Proving the ground-state spin of a seven-site cluster with 11 bonds as a hopping varies

The seven sites have one orbital each, and the 11 bonds are 1–2–…–7, 1–7, 2–6, 2–7, 3–6 and 3–7. The Hamiltonian is H = −t Σ hᵢⱼ + U Σ nᵢ↑nᵢ↓ + V Σ (nᵢ − 1)(nⱼ − 1), where hᵢⱼ = Σσ (c†ᵢσ cⱼσ + h.c.) hops along a bond. Here t = −1, U = 8 and V = 2 on the bonds, so energies are in units of |t|.

Let H(λ) be this Hamiltonian with the hopping on 3–6 multiplied by λ. E(S) is the finite model's lowest energy with five electrons and total spin S. Which spin is lowest at each point of 1.6 ≤ λ ≤ 2.4?

Lower bounds are rounded down, intervals where the spin is proved are rounded inwards, and those that contain a crossing outwards. Percentages come from the printed intervals.

Values on a grid prove nothing in between, but each E is a minimum of functions linear in λ, and so is concave. It therefore lies above the chord through any two lower bounds, between their points, and below the straight line ⟨H(λ)⟩ of any one trial state, whose slope is that state's hopping energy on the scaled bonds per unit λ. The lower bounds below come from verified Cholesky factorizations (the numbers of multiplets are 490 for S = 1/2 and 224 for S = 3/2; 0.5 s in all), and the lines from the lowest state at each point, rounded upwards.

λ | E(1/2) ≥ | line above E(1/2) | E(3/2) ≥ | line above E(3/2) | other spins ≥
1.6 | −5.7452 | −5.0389 − 0.4413λ | −5.3012 | −3.3406 − 1.2253λ | −4.5844
2.12 | −6.0177 | −4.7256 − 0.6094λ | −5.9969 | −2.9563 − 1.4342λ | −4.8151
2.147 | −6.0342 | −4.7058 − 0.6186λ | −6.0357 | −2.9379 − 1.4427λ | −4.8281
2.2 | −6.0742 | −2.8037 − 1.4865λ | −6.1126 | −2.9023 − 1.4591λ | −4.8539
2.4 | −6.3771 | −2.6793 − 1.5407λ | −6.4103 | −2.7722 − 1.5158λ | −4.9551

The lines above E(1/2) from λ = 1.6 and 2.12 meet at λ ≈ 1.8638, at a height of −5.8614. The nearest rival chord, under E(3/2), is at −5.6541 there and clears both ends too, so S = 1/2 on that whole interval. Between λ = 2.12 and 2.147, the chord under E(3/2) minus the line −4.7256 − 0.6094λ above E(1/2) goes from 0.020628 to −0.0017182, which gives S = 1/2 from 2.12 up to 2.1449. The points were chosen one at a time, each near the middle of a long stretch that was still open. Using every interval's chords and the lines from its two ends, they decide this much:

point added | proved | share of the range left open
1.6 and 2.4 | S = 1/2 on (1.6, 2.069); S = 3/2 on (2.355, 2.4) | 36%
2.2 | S = 1/2 on (1.6, 2.087); S = 3/2 on (2.159, 2.4) | 9.0%
2.12 | S = 1/2 on (1.6, 2.1446); S = 3/2 on (2.1488, 2.4) | 0.53%
2.147 | S = 1/2 on (1.6, 2.1449); S = 3/2 on (2.1454, 2.4) | 0.063%

The doublet and the quartet cross somewhere in 2.1449 ≤ λ ≤ 2.1454. At λ = 2.147 their lines' slopes are −0.6186 and −1.4427, so raising λ favours the quartet.